E⊗e Jahn–Teller model with split frequencies: fifth level of a sector

A doublet (σz = ±1, σ₊ = σ₋† = |↑⟩⟨↓|) couples to the two circular components a and b of an untruncated vibration. In units of a's quantum,
H = a†a + 1.25b†b + 0.2(aσ₊ + a†σ₋) + 0.2(b†σ₊ + bσ₋).
Enclose the fifth-lowest eigenvalue E among the states that H connects to |0,0,↓⟩ (no quanta in a, none in b).

Bounds are rounded outwards (lower ones down, upper ones up). Gaps and percentage errors come from the printed numbers.

aσ₊ annihilates |0,0,↓⟩, and b†σ₊ and a†σ₋ alternately generate |0,0,↓⟩, |0,1,↑⟩, |1,1,↓⟩, |1,2,↑⟩, |2,2,↓⟩, …. In this chain d(n) = ⟨n|H|n⟩ and β(n) = ⟨n−1|H|n⟩², counting sites from 0.
|j,j,↓⟩: d(2j) = j + 1.25j = 2.25j, β(2j) = 0.04j.
|j,j+1,↑⟩: d(2j+1) = 2.25j + 1.25, β(2j+1) = 0.04(j+1).
Thus d = 0, 1.25, 2.25, 3.5, 4.5, 5.75, 6.75, 8, … and β = 0, 0.04, 0.04, 0.08, 0.08, 0.12, 0.12, 0.16, ….

For any weight q > 0, a link can lower the energy by at most qψ(n)² + (β/q)ψ(n−1)², by a completed square. So H ≥ diag R, with R(n) = d(n) − q(n) − β(n+1)/q(n+1) and q(0) = 0. For the tail, q(2j) = 0.64j and q(2j+1) = 0.32(j+1) give
R(2j) = 2.25j − 0.64j − 0.125 = 1.61j − 0.125,
R(2j+1) = 2.25j + 1.25 − 0.32(j+1) − 0.0625 = 1.93j + 0.8675.
Beyond site 7, R(n) ≥ R(8) = 6.315 ≥ x = 4.484, so there the pivots of H − x, eliminated inwards by p(n) = d(n) − x − β(n+1)/p(n+1), are at least q(n). From q(8) = 2.56, rounding down:
p(7): 3.516 − 0.16/2.56 → 3.453
p(6): 2.266 − 0.16/3.453 → 2.219
p(5): 1.266 − 0.12/2.219 → 1.211
p(4): 0.016 − 0.12/1.211 → −0.084
p(3): −0.984 + 0.08/0.084 → −0.032
p(2): −2.234 + 0.08/0.032 → 0.266
p(1): −3.234 − 0.04/0.266 → −3.385
p(0): −4.484 + 0.04/3.385 → −4.473
With four negative pivots, Sylvester's law of inertia allows at most four levels below x, so E ≥ 4.484.

Cutting the chain after site 7 can only raise each level (Ritz). At x = 4.486, rounding up:
p(7): 3.514 → 3.514
p(6): 2.264 − 0.16/3.514 → 2.219
p(5): 1.264 − 0.12/2.219 → 1.21
p(4): 0.014 − 0.12/1.21 → −0.085
p(3): −0.986 + 0.08/0.085 → −0.044
p(2): −2.236 + 0.08/0.044 → −0.417
p(1): −3.236 + 0.04/0.417 → −3.14
p(0): −4.486 + 0.04/3.14 → −4.473
Five are negative, so E < 4.486.

Likewise, with more digits and enough sites to converge, for levels 1 to 6:
level | uncoupled | lower | upper
1 | 0 | −0.0317 | −0.0316
2 | 1.25 | 1.2411 | 1.2412
3 | 2.25 | 2.2270 | 2.2271
4 | 3.5 | 3.4828 | 3.4829
5 | 4.5 | 4.4851 | 4.4852
6 | 5.75 | 5.7250 | 5.7251
Levels 2 and 3 stay at least 0.985 apart.

Levels 4 to 6 have the mean spacing D ≈ 1.12. Each row is a separate certificate, whose pivots keep more digits than the worked ones.
last site kept | lower (pivots) | upper (chain cut there) | gap/D | time
4 | 4.46 | 4.58 | 0.11 | 3 ms
5 | 4.4845 | 4.4889 | 0.0039 | 2 ms
6 | 4.48503 | 4.48525 | 2.0e-4 | 2 ms
7 | 4.4851703 | 4.4851718 | 1.3e-6 | 2 ms
8 | 4.485170891 | 4.485170915 | 2.1e-8 | 3 ms

The uncertified eigenvector's largest weights are 85.2% on |2,2,↓⟩, 7.6% on |1,2,↑⟩ and 7.0% on |2,3,↑⟩, with ⟨a†a⟩ ≈ 1.92, ⟨b†b⟩ ≈ 2.07 and ⟨σz⟩ ≈ −0.709. Second-order perturbation theory about site 4 gives 4.5 + 0.08/1 − 0.12/1.25 ≈ 4.4840, which is too low by 0.10% of D.